How densely can bosons fill a Landau level with some angular momenta forbidden?

Spinless bosons occupy one Landau level of the infinite plane, with magnetic length 1, and m is a pair's relative angular momentum. We bound the greatest filling ν, in particles per flux quantum, at which (a) no pair has m = 0 or 4; (b) no pair has m = 0, 4 or 6; (c) no pair has m = 0, 4, 6 or 8.

Ceilings on ν are rounded up, and ratios come from the printed numbers.

The guiding centres Rⱼ have a structure factor s = ⟨|Σⱼ exp(ik·Rⱼ)|²⟩/N ≥ 0, averaged over angles and without the mean density's peak. Write x = k² and [f] = ∫s f exp(−x/2) dx. A particle has on average aₘ = 2ν − 2(−1)ᵐ + [Lₘ] ≥ 0 partners of relative angular momentum m, with Laguerre's Lₘ(x). The statistics make aₘ = 0 for odd m. A nonnegative function has a nonnegative moment, and adding amplitudes until only ν is left caps ν. Interval arithmetic proves each inequality for all x ≥ 0.

(a) a₀ = a₄ = 0. Laughlin's Π(zᵢ − zⱼ)⁶ reaches ν = 1/6.
W = 0.86L₀ + 0.15L₁ − 0.02L₃ = 0.99 − 0.09x − 0.06x²/2 + 0.02x³/6 ≥ 0

x | 0.5 | 1 | 2 | 4 | 7.4 | 10 | 15
W | 0.938 | 0.873 | 0.717 | 0.363 | 0.032 | 0.423 | 4.140

So 0 ≤ [W] = 1.46 − 1.98ν, and ν ≤ 0.7374.

(b) a₀ = a₄ = a₆ = 0. Laughlin's Π(zᵢ − zⱼ)⁸ reaches ν = 1/8.
W = 0.878L₀ + 0.201L₁ − 0.037L₃ − 0.026L₄ − 0.012L₅ − 0.003L₆ − 0.001L₇ = 1 + 0.099x − 0.453x²/2 + 0.356x³/6 − 0.166x⁴/24 + 0.051x⁵/120 − 0.01x⁶/720 + 0.001x⁷/5040 ≥ 0

x | 0.5 | 1 | 2 | 4 | 6.3 | 13.3 | 38.5
W | 1.000 | 0.925 | 0.669 | 0.180 | 0.002 | 0.017 | 3450

So 0 ≤ [W] = 1.396 − 2ν, and ν ≤ 0.6980.

(c) a₀ = a₄ = a₆ = a₈ = 0. Laughlin's Π(zᵢ − zⱼ)¹⁰ reaches ν = 1/10.
W = 0.356L₀ − 0.048L₁ + 0.083L₃ + 0.155L₄ + 0.153L₅ + 0.135L₆ + 0.09L₇ + 0.058L₈ + 0.021L₉ − 0.004L₁₁ = 0.999 − 3.635x + 8.784x²/2 − 12.435x³/6 + 11.481x⁴/24 − 6.899x⁵/120 + 2.305x⁶/720 + 0.01x⁷/5040 − 0.413x⁸/40320 + 0.199x⁹/362880 − 0.044x¹⁰/3628800 + 0.004x¹¹/39916800 ≥ 0

x | 0.5 | 0.7 | 1 | 2 | 5.2 | 7 | 10.1 | 15
W | 0.049 | 0.001 | 0.108 | 0.734 | 0.009 | 0.338 | 0.016 | 9.727

So 0 ≤ [W] = 0.818 − 1.998ν, and ν ≤ 0.4095.

Optimized ceilings on ν follow, first from the pair constraints up to a given m, and last with one group of them left out.

Constraints | (a) | (b) | (c) | Time
m ≤ 4 | 0.7288 | – | – | 0.01 s
m ≤ 5 | 0.6961 | – | – | 0.02 s
m ≤ 6 | – | 0.6961 | – | 0.02 s
m ≤ 7 | 0.6948 | 0.6948 | – | 0.02 s
m ≤ 8 | – | – | 0.4737 | 0.04 s
m ≤ 11 | 0.6918 | 0.6007 | 0.4012 | 0.04 s
m ≤ 15 | 0.6894 | 0.5576 | 0.3719 | 0.08 s
m ≤ 19 | 0.6893 | 0.5570 | 0.3658 | 0.08 s
m ≤ 19 without the statistics' zeros | 1.0001 | 1.0001 | 1.0001 | –
m ≤ 19 without aₘ ≥ 0 | 0.6929 | 0.6214 | 0.3994 | –

So the greatest filling lies (a) between 1/6 and 0.6893, a ratio of 4.14; (b) between 1/8 and 0.5570, a ratio of 4.46; (c) between 1/10 and 0.3658, a ratio of 3.66. With pair constraints alone, the relaxations' optima begin with these uncertified amplitudes, where 0 means under 0.0005:

m | 0 | 2 | 4 | 6 | 8 | 10
(a) aₘ | 0 | 5.45 | 0 | 2.04 | 8.06 | 0
(b) aₘ | 0 | 4.44 | 0 | 0 | 7.97 | 0
(c) aₘ | 0 | 3.01 | 0 | 0 | 0 | 6.15